Four estimates tested against bounds for the quantum Fredrickson–Andersen model on the complete bipartite graph of 2 + 3 sites

The bonds ⟨ij⟩ are 1–3, 1–4, 1–5, 2–3, 2–4, 2–5. Each site is 0 or 1 (excited, at energy δ), and at least one is excited. A site flips with amplitude −g times its number of excited neighbours. On which side of the lowest eigenvalue E₀ do the usual estimates from three moments of a state φ fall?
  (a) g = 1; δ = 1; φ is built from a configuration of lowest energy
  (b) g = 3; δ = 1; φ is spread over all configurations

Bounds are rounded outwards (lower ones down, upper ones up), while estimates and Ritz values are rounded to the nearest. Percentages come from the rounded numbers as printed.

(a) No off-diagonal element is positive, so by Perron–Frobenius some ground state is nonnegative and has every symmetry. Up to the site permutations (3 4 5), (1 2) and (3 4), the amplitudes (with their weights) are ψ₁ on 10000 (2), ψ₂ on 00100 (3), ψ₃ on 11000 (1), ψ₄ on 10100 (6), ψ₅ on 00110 (3), ψ₆ on 11100 (3), ψ₇ on 10110 (6), ψ₈ on 00111 (1), ψ₉ on 11110 (3), ψ₁₀ on 10111 (2), ψ₁₁ on 11111 (1). The weight w counts the configurations that share an amplitude. H is symmetric for the squared norm Σ wψ², and ⟨H⟩ = Σ wψ(Hψ)/Σ wψ². On the amplitudes, H acts as
  (Hψ)₁ = ψ₁ − 3ψ₄
  (Hψ)₂ = ψ₂ − 2ψ₄
  (Hψ)₃ = 2ψ₃ − 6ψ₆
  (Hψ)₄ = −ψ₁ − ψ₂ + 2ψ₄ − ψ₆ − 2ψ₇
  (Hψ)₅ = 2ψ₅ − 4ψ₇
  (Hψ)₆ = −2ψ₃ − 2ψ₄ + 3ψ₆ − 4ψ₉
  (Hψ)₇ = −2ψ₄ − 2ψ₅ + 3ψ₇ − 2ψ₉ − ψ₁₀
  (Hψ)₈ = 3ψ₈ − 6ψ₁₀
  (Hψ)₉ = −4ψ₆ − 4ψ₇ + 4ψ₉ − 2ψ₁₁
  (Hψ)₁₀ = −3ψ₇ − 3ψ₈ + 4ψ₁₀ − 3ψ₁₁
  (Hψ)₁₁ = −6ψ₉ − 6ψ₁₀ + 5ψ₁₁

φ = (1, 0, 0, 0, 0, 0, 0, 0, 0, 0, 0) has Hφ = (1, 0, 0, −1, 0, 0, 0, 0, 0, 0, 0) and H²φ = (4, 2, 0, −3, 0, 2, 2, 0, 0, 0, 0). Its means of H, H² and H³ are 2/2, 8/2, 26/2, so its energy is η = 1, with variance σ² = 3 and third central moment κ = 3. In the span of φ and Hφ, the Ritz values are η + y ± √(y² + σ²) with y = κ/(2σ²), here 3/2 ± √(1/4 + 3) ≈ −0.303, 3.303, and φ's squared overlap with the lower state is p = [1 + y/√(y² + σ²)]/2 ≈ 0.639.

For any positive ψ, the lowest level is a weighted average of the entry-by-entry ratios Hψ/ψ, as the overlap of ψ with that nonnegative ground state shows. So the least ratio is a lower bound (Barta), while ⟨H⟩ is an upper bound. ψ = (10, 7, 38, 18, 18, 40, 28, 35, 46, 43, 57) gives Hψ = (−44, −29, −164, −77, −76, −176, −123, −153, −202, −188, −249), with ratios of about −4.4, −4.14, −4.32, −4.28, −4.22, −4.4, −4.39, −4.37, −4.39, −4.37, −4.37. The least gives E₀ ≥ −22/5 = −4.4, and ⟨H⟩ = (−880 − 609 − 6232 − 8316 − 4104 − 21120 − 20664 − 5355 − 27876 − 16168 − 14193)/(200 + 147 + 1444 + 1944 + 972 + 4800 + 4704 + 1225 + 6348 + 3698 + 3249) ≤ −4.3686.

Hence −4.4 ≤ E₀ ≤ −4.3686, a gap of 0.58% of the trial energy's depth below the best unsymmetrized configuration (at 1). Numerically (uncertified) E₀ ≈ −4.3691, so the lower bound has 98% of the slack.

Set against that enclosure, the estimates from φ (with the Ritz values and p unrounded) are
  Weinstein, η − σ: −0.732, above E₀
  Temple, η − σ²/(β − η) with the upper Ritz value for β: −0.303, above E₀
  Davidson, which multiplies the lower Ritz value's gain on η by 2 − p: −0.774, above E₀
  connected moments, η − σ⁴/κ: −2.000, above E₀
Temple's formula has returned the lower Ritz value, an upper bound: it needs a β that is at most the second level. Weinstein's interval η ± σ always holds some level, but here not the lowest.

(b) Now
  (Hψ)₁ = ψ₁ − 9ψ₄
  (Hψ)₂ = ψ₂ − 6ψ₄
  (Hψ)₃ = 2ψ₃ − 18ψ₆
  (Hψ)₄ = −3ψ₁ − 3ψ₂ + 2ψ₄ − 3ψ₆ − 6ψ₇
  (Hψ)₅ = 2ψ₅ − 12ψ₇
  (Hψ)₆ = −6ψ₃ − 6ψ₄ + 3ψ₆ − 12ψ₉
  (Hψ)₇ = −6ψ₄ − 6ψ₅ + 3ψ₇ − 6ψ₉ − 3ψ₁₀
  (Hψ)₈ = 3ψ₈ − 18ψ₁₀
  (Hψ)₉ = −12ψ₆ − 12ψ₇ + 4ψ₉ − 6ψ₁₁
  (Hψ)₁₀ = −9ψ₇ − 9ψ₈ + 4ψ₁₀ − 9ψ₁₁
  (Hψ)₁₁ = −18ψ₉ − 18ψ₁₀ + 5ψ₁₁

φ = (1, 1, 1, 1, 1, 1, 1, 1, 1, 1, 1) has Hφ = (−8, −5, −16, −13, −10, −21, −18, −15, −26, −23, −31) and H²φ = (109, 73, 346, 184, 196, 423, 309, 369, 550, 484, 727). Its means of H, H² and H³ are −496/31, 9312/31, −181864/31, so η = −16, with σ² = 1376/31 and κ = 360. The Ritz values are −4109/344 ± √(1946025/118336 + 1376/31) ≈ −19.744, −4.145, and p ≈ 0.760.

ψ = (5, 4, 24, 11, 12, 29, 21, 31, 39, 40, 56) gives Hψ = (−94, −62, −474, −218, −228, −591, −429, −627, −780, −812, −1142), with ratios of about −18.8, −15.5, −19.75, −19.82, −19, −20.38, −20.43, −20.23, −20, −20.3, −20.39. The least gives E₀ ≥ −143/7 ≥ −20.4286, and ⟨H⟩ = (−940 − 744 − 11376 − 14388 − 8208 − 51417 − 54054 − 19437 − 91260 − 64960 − 63952)/(50 + 48 + 576 + 726 + 432 + 2523 + 2646 + 961 + 4563 + 3200 + 3136) ≤ −20.1864.

Hence −20.4286 ≤ E₀ ≤ −20.1864, a gap of 1.1% of the trial energy's depth below the best unsymmetrized configuration (at 1). Numerically E₀ ≈ −20.1930, so the lower bound has 97% of the slack.

Set against that enclosure, the estimates from φ (with the Ritz values and p unrounded) are
  Weinstein: −22.662, below E₀
  Temple: −19.744, above E₀
  Davidson: −20.643, below E₀
  connected moments: −21.473, below E₀